Density-matrix bounds for H₂CB as the B–C bond stretches, (5e, 6o)

The model geometry is planar C2v, with these bond lengths in Å: B–C 1.39; each C–H 1.10. Angle: H1–C–H2 117°. From there B–C is set to r = 1.2, 1.39, 1.7, 2, 2.4, 2.8 and 3.5 Å, the pieces moving rigidly. At each point H is the Coulomb Hamiltonian of 5 electrons in the 6 natural orbitals of a ²A₁ CASSCF/cc-pVDZ solution, with 4 inner orbitals (3 a₁, 1 b₂) kept full. The orbitals are instead those of ²B₁ at 2, 2.4, 2.8 and 3.5 Å. This finite model is defined by its integrals in double precision, and its lower bounds say nothing about the continuum.

Orbitals at 1.39 Å (C2v labels; main atomic weights):
1 (a₁): σ(B–C); C 2p 44%, B 2s 31%
2 (b₁): π(B–C); C 2p 56%, B 2p 44%
3 (a₁): on B; B 2p 54%, B 2s 43%
4 (b₁): π*(B–C); B 2p 56%, C 2p 44%
5 (a₁): σ*(B–C); B 2p 30%, B 2s 24%, C 2s 21%
6 (b₂): mixed; B 2p 43%, H 1s 23%, non-valence 28%

E(r) is H's lowest doublet eigenvalue, in millihartree (mEh) from −63.578 hartree. The correlation energy will mean its depth below Φ, the high-spin determinant of these orbitals with most weight in that state. How do the lower bounds hold up along this path, and what do they prove about its shape?

Energy bounds are rounded outwards (lower ones down, upper ones up). The gaps and percentages that follow come from the printed numbers.

⟨H⟩ is linear in the one- and two-electron density matrices (the moments), so its minimum under conditions that every state obeys is a lower bound, here certified in interval arithmetic. The minimizing moments are called the optimum. With annihilators a, occupations n = a†a and their total N, ⟨B†B⟩ ≥ 0 for any linear combination B of monomials aa (D), a†a† (Q) or a†a (G). For aaa (T1) or a†aa (T2), the three-electron terms cancel in ⟨B†B + BB†⟩ ≥ 0. With S_z = S = 1/2, the sum rules are ⟨X(N↑ − 3)⟩ = ⟨X(N↓ − 2)⟩ = ⟨XS₊⟩ = 0 for X = 1 or a†a.

Full CI gives the trial state Ψ, which is numerically exact, so the gaps below are the lower bounds' own slack.
r | state | natural occupations | weight of Φ | correlation energy | E ≤
1.2 Å | ²A₁ | 1.98 1.95 1.00 0.05 0.01 0.01 | 0.96 | 45.2 | 1.308
1.39 Å | ²A₁ | 1.97 1.92 1.00 0.08 0.01 0.01 | 0.94 | 58.0 | −57.520
1.7 Å | ²A₁ | 1.95 1.84 1.00 0.16 0.03 0.01 | 0.88 | 84.9 | −22.030
2 Å | ²B₁ | 1.95 1.86 1.00 0.07 0.06 0.05 | 0.90 | 68.0 | −2.483
2.4 Å | ²B₁ | 1.91 1.83 0.99 0.14 0.07 0.07 | 0.86 | 83.5 | 44.390
2.8 Å | ²B₁ | 1.89 1.68 0.99 0.31 0.06 0.06 | 0.75 | 107 | 75.727
3.5 Å | ²B₁ | 1.89 1.31 1.00 0.69 0.06 0.06 | 0.52 | 169 | 95.404
At 3.5 Å, Φ is a poor reference. It may lie well above the Hartree–Fock determinant, which would make the relative gaps there look smaller.

Lower bounds, with each gap as a share of the correlation energy:
r | DQ | DQG | DQG+T1 | DQG+T1+T2
1.2 Å | −80.3 (181%) | −2.54 (8.5%) | −0.075 (3.1%) | 1.267 (0.091%)
1.39 Å | −174.4 (202%) | −62.72 (9.0%) | −59.58 (3.6%) | −57.613 (0.16%)
1.7 Å | −241 (258%) | −36.85 (17%) | −28.53 (7.7%) | −22.482 (0.53%)
2 Å | −262 (382%) | −10.86 (12%) | −5.29 (4.1%) | −2.567 (0.12%)
2.4 Å | −346 (468%) | 33.76 (13%) | 40.21 (5.0%) | 44.223 (0.20%)
2.8 Å | −409 (453%) | 64.82 (10%) | 70.85 (4.6%) | 75.555 (0.16%)
3.5 Å | −477 (339%) | 85.57 (5.8%) | 90.14 (3.1%) | 95.341 (0.037%)
mean seconds | 0.08 | 0.2 | 0.3 | 1.4

Next is the DQG optimum, uncertified. An eigenvalue is the least value of a condition's mean square over B with coefficients of norm 1 (– if above −10⁻⁵). At 1.7 Å another doublet is so close that the optimum may resemble a mixture of states.
r | DQG gap | largest difference from Ψ's occupations | T1 eigenvalue | T2 eigenvalue | gap closed by T1
1.2 Å | 3.848 | 0.0075 | −0.0036 | −0.0068 | 64%
1.39 Å | 5.20 | 0.014 | −0.0046 | −0.0087 | 60%
1.7 Å | 14.82 | 0.24 | −0.017 | −0.025 | 56%
2 Å | 8.377 | 0.051 | −0.013 | −0.021 | 66%
2.4 Å | 10.63 | 0.073 | −0.025 | −0.035 | 61%
2.8 Å | 10.907 | 0.088 | −0.034 | −0.044 | 55%
3.5 Å | 9.834 | 0.10 | −0.033 | −0.063 | 46%

At 1.39 Å, Ψ has the leading weights |221000⟩ 0.940, |201200⟩ 0.028, |211100⟩ 0.012 (digits are occupations of that point's natural orbitals, in order). The DQG optimum violates T2, for example on orbitals 1 [σ(B–C)] and 4 [π*(B–C)]. For B = a†₁↑a₄↑a₁↓ (braces are anticommutators), {B†, B} = (1−n₁↑)n₁↓n₄↑ + n₁↑(1−n₁↓)(1−n₄↑) = n₁↑ − n₁↑n₁↓ − n₁↑n₄↑ + n₁↓n₄↑ has the mean 0.0041 in Ψ, but −0.0017 in that optimum. Alone, this inequality gives E ≥ −62.66, closing 1.2% of the gap.

That optimum also violates T1, for example on orbitals 1 [σ(B–C)], 2 [π(B–C)], 3 [on B], 4 [π*(B–C)] and 6 [mixed]. Take B₁ = a₆↑a₄↑a₂↓ and B₂ = a₆↑a₃↑a₁↓.
rounded mean of | Ψ | DQG
{B₁†, B₁} = n₂↓n₄↑n₆↑ + (1−n₂↓)(1−n₄↑)(1−n₆↑) = 1 − n₂↓ − n₄↑ − n₆↑ + n₂↓n₄↑ + n₂↓n₆↑ + n₄↑n₆↑ | 0.0061 | 0.0133
{B₂†, B₂} = n₁↓n₃↑n₆↑ + (1−n₁↓)(1−n₃↑)(1−n₆↑) | 0.0009 | 0.0008
{B₁†, B₂} = [n₆↑ + (1−n₆↑)]a†₂↓a†₄↑a₃↑a₁↓ = a†₂↓a†₄↑a₃↑a₁↓ | 0.0009 | 0.0061
In the last column the cross term's size exceeds the Cauchy–Schwarz limit √(0.0133×0.0008) = 0.0033. For B = B₁ − 2B₂, ⟨B†B + BB†⟩ = 0.0133 + 4×0.0008 − 4×0.0061 = −0.0079, against 0.0061 in Ψ. Alone, this 2×2 block gives E ≥ −62.69, closing 0.6% of the gap.

At 1.7 Å, where the DQG gap is largest in mEh, Ψ has the leading weights |221000⟩ 0.881, |201200⟩ 0.056, |211100⟩ 0.022. The DQG optimum violates T2, for example on orbitals 2 [π(B–C)], 4 [π*(B–C)] and 6 [B 2p]. Take B₁ = n₆↑a₂↓, B₂ = n₆↓a₂↓ and B₃ = a†₆↑a₆↓a₄↑.
rounded mean of | Ψ | DQG
{B₁†, B₁} = n₂↓n₆↑ + (1−n₂↓)n₆↑ = n₆↑ | 0.006 | 0.028
{B₂†, B₂} = n₂↓n₆↓ + (1−n₂↓)n₆↓ | 0.006 | 0.022
{B₃†, B₃} = n₄↑(1−n₆↑)n₆↓ + (1−n₄↑)n₆↑(1−n₆↓) | 0.000 | 0.004
{B₁†, B₂} = n₂↓n₆↑n₆↓ + (1−n₂↓)n₆↑n₆↓ = n₆↑n₆↓ | 0.006 | 0.020
{B₁†, B₃} = a†₂↓a†₆↑a₆↑a†₆↑a₆↓a₄↑ = a†₂↓a†₆↑a₆↓a₄↑ | 0.000 | 0.012
{B₂†, B₃} = a†₆↑a₆↓a₄↑a†₂↓a†₆↓a₆↓ = −a†₂↓a†₆↑a₆↓a₄↑ | 0.000 | −0.012
For B = B₁ − B₂ − B₃, the last column gives ⟨B†B + BB†⟩ = 0.028 + 0.022 + 0.004 − 2×0.020 − 2×0.012 − 2×0.012 = −0.034, against 0.000 in Ψ. Alone, this 3×3 block gives E ≥ −36.65, closing 1.3% of the gap.

That optimum also violates T1, for example on orbitals 3 [on B] and 6 [B 2p]. For B = a₆↑a₃↓a₃↑, {B†, B} = n₃↑n₃↓n₆↑ + (1−n₃↑)(1−n₃↓)(1−n₆↑) = 1 − n₃↑ − n₃↓ − n₆↑ + n₃↑n₃↓ + n₃↑n₆↑ + n₃↓n₆↑ has the mean 0.004 in Ψ, but −0.006 in that optimum. Alone, this inequality gives E ≥ −36.77, closing 0.5% of the gap.

At 3.5 Å, Ψ has the leading weights |221000⟩ 0.524, |201200⟩ 0.232, |211100⟩ 0.188. The DQG optimum violates T2, for example on orbitals 1 [B 2s], 2 [σ(B–C)] and 4 [σ*(B–C)]. Take B₁ = n₁↑a₂↓, B₂ = n₁↓a₂↓ and B₃ = a†₁↑a₄↑a₁↓.
rounded mean of | Ψ | DQG
{B₁†, B₁} = n₁↑n₂↓ + n₁↑(1−n₂↓) = n₁↑ | 0.945 | 0.910
{B₂†, B₂} = n₁↓n₂↓ + n₁↓(1−n₂↓) | 0.945 | 0.908
{B₃†, B₃} = (1−n₁↑)n₁↓n₄↑ + n₁↑(1−n₁↓)(1−n₄↑) | 0.001 | −0.009
{B₁†, B₂} = n₁↑n₁↓n₂↓ + n₁↑n₁↓(1−n₂↓) = n₁↑n₁↓ | 0.945 | 0.906
{B₁†, B₃} = −a†₁↑a†₂↓a₁↑a†₁↑a₄↑a₁↓ = −a†₁↑a†₂↓a₄↑a₁↓ | 0.000 | −0.027
{B₂†, B₃} = −a†₁↑a₄↑a₁↓a†₁↓a†₂↓a₁↓ = a†₁↑a†₂↓a₄↑a₁↓ | 0.000 | 0.027
The last column's −0.009 for B₃ is already impossible, and the cross terms make it worse. For B = B₁ − B₂ + B₃, ⟨B†B + BB†⟩ = 0.910 + 0.908 − 0.009 − 2×0.906 − 2×0.027 − 2×0.027 = −0.111, against 0.001 in Ψ. Alone, this 3×3 block, the better of two tried, gives E ≥ 86.77, closing 12% of the gap.

One point's lower bound and another's upper bound enclose E(3.5 Å) − E(1.39 Å), which the trial energies put at 152.924.
conditions | at least | at most | width over that
DQG | 85.57 − (−57.520) = 143.09 | 95.404 − (−62.72) = 158.124 | 9.8%
DQG+T1 | 90.14 − (−57.520) = 147.66 | 95.404 − (−59.58) = 154.984 | 4.8%
DQG+T1+T2 | 95.341 − (−57.520) = 152.861 | 95.404 − (−57.613) = 153.017 | 0.10%
DQG proves that 1.39 Å is the lowest of these points in this orbital space, whereas DQ cannot rule out 1.2 Å, 1.7 Å, 2 Å, 2.4 Å, 2.8 Å or 3.5 Å.